Rydberg blockade on a 13-site patch of the honeycomb lattice, at detuning Δ = 1

13 atoms sit on a triangular grid of spacing 1 (dots are empty):
 .   .   1   2
   3   4   .   5
 6   .   7   8
   9  10   .  11
 .   .  12  13
A radius of 1.9 blockades 36 pairs. No such pair may be doubly excited. In units of half the Rabi frequency, H = −Σ σˣᵢ − Δk on the allowed configurations, where k counts excited atoms and Δ = 1. Bound the lowest energy E₀.

Bounds, including those on Hψ/ψ, ⟨k⟩ and the cliques' levels, are rounded outwards (lower ones down, upper ones up). Widths come from the printed bounds.

Keeping the blockade only inside the cliques {1,2,5}, {3,6,9}, {4,7,8,10}, {11,12,13} enlarges the space, which can only lower the energy. Each clique is then a superatom whose drive grows as √size, with lowest level −(1 + √(1 + 4×4))/2 > −2.562 and −(1 + √(1 + 4×3))/2 > −2.303, so E₀ ≥ −2.562 − 3×2.303 = −9.471.

Off-diagonal elements are ≤ 0, so E₀ ≥ min Hψ/ψ for any ψ > 0 (Barta). The N(k) configurations with k excitations leave at most F(k) atoms free to be excited. Take ψ = 0.73ᵏ. Then Hψ/ψ (last column) is lowest for an excited set that leaves the most free:
k | N | such a set | its free atoms | F | −k/0.73 − k − 0.73F ≥
0 | 1 | {} | {1…13} | 13 | −9.49
1 | 13 | {2} | {3,6,7,9…13} | 8 | −8.21
2 | 42 | {1,6} | {8,11,12,13} | 4 | −7.66
3 | 36 | {1,6,8} | {12} | 1 | −7.84
4 | 4 | {1,6,8,12} | {} | 0 | −9.48
So this ψ gives E₀ ≥ −9.49. From above, ψ = 0.7ᵏ weights the rows by N×0.49ᵏ ≈ 1, 6.37, 10.1, 4.24, 0.231. The unrounded weights give ⟨k⟩ ≥ 1.832, so E₀ ≤ −(1 + 2/0.7)⟨k⟩ ≤ −7.06.

Now let ψ be any function of k. Barta gives E₀ ≥ −8 if every ratio r(k) = ψ(k+1)/ψ(k) has F(k)r(k) ≤ 8 − k − k/r(k−1). Rounding each down:
  r(0) = 8/13 → 0.615
  r(1) = (8 − 1 − 1/0.615)/8 → 0.671
  r(2) = (8 − 2 − 2/0.671)/4 → 0.754
  r(3) = (8 − 3 − 3/0.754)/1 → 1.021
and finally 8 − 4 − 4/1.021 ≈ 0.082 ≥ 0. This is a tridiagonal eigenproblem with squared off-diagonals (k+1)F(k) = 13, 16, 12, 4. Rayleigh's upper bound replaces F(k) by its mean (k+1)N(k+1)/N(k), giving 13, 2²×42/13 ≈ 12.9, 3²×36/42 ≈ 7.71, 4²×4/36 ≈ 1.78.

Or each excited atom brings its own factor:
atoms | neighbours | factor | true occupation ≈
2, 6, 13 | 2: {1,4,5,8} | 0.87 | 0.28
1, 3, 5, 9, 11, 12 | 1: {2,3,4,5,7} | 0.7 | 0.14
4, 8, 10 | 4: {1,2,3,6,7,8,10} | 0.7 | 0.09
7 | 7: {1,3,4,5,8…12} | 0.51 | 0.08
Of the 96 configurations, none is worse than the first of these three:
  {2,3,10,11} excited, none free: −4 − 1/0.87 − 3/0.7 ≥ −9.436
  none excited, all free: −9×0.7 − 3×0.87 − 0.51 ≥ −9.420
  {2,6,7,13} excited, none free: −4 − 3/0.87 − 1/0.51 ≥ −9.410
So E₀ ≥ −9.436, against −9.49 with one factor.

Barta's and Rayleigh's bounds, each optimized separately, with parameters counted after symmetry and widths relative to the 3.3054 that driving provably gains below −4:
  ψ(k), from the two tridiagonal eigenvalues (4 parameters): [−7.9911, −7.1440], 26%
  a factor per excited atom (4 parameters): [−9.4272, −7.1678], 68%
  × a function of k (7 parameters): [−7.9629, −7.2168], 23%
  × a factor per free atom (11 parameters): [−7.4827, −7.2930], 5.7%
  × pair factors at distance 2 in the blockade graph (17 parameters): [−7.3456, −7.3045], 1.2%
  eigenvector (all 96 configurations): [−7.3055, −7.3054]

Elsewhere ψ(k) gives [−2.62, −2.49] at Δ = −4, [−6.15, −5.53] at Δ = 0, [−10.46, −9.48] at Δ = 2 and [−80.21, −80.08] at Δ = 20. For large Δ the ends approach −4Δ − 4/Δ and −4Δ − 1.78/Δ.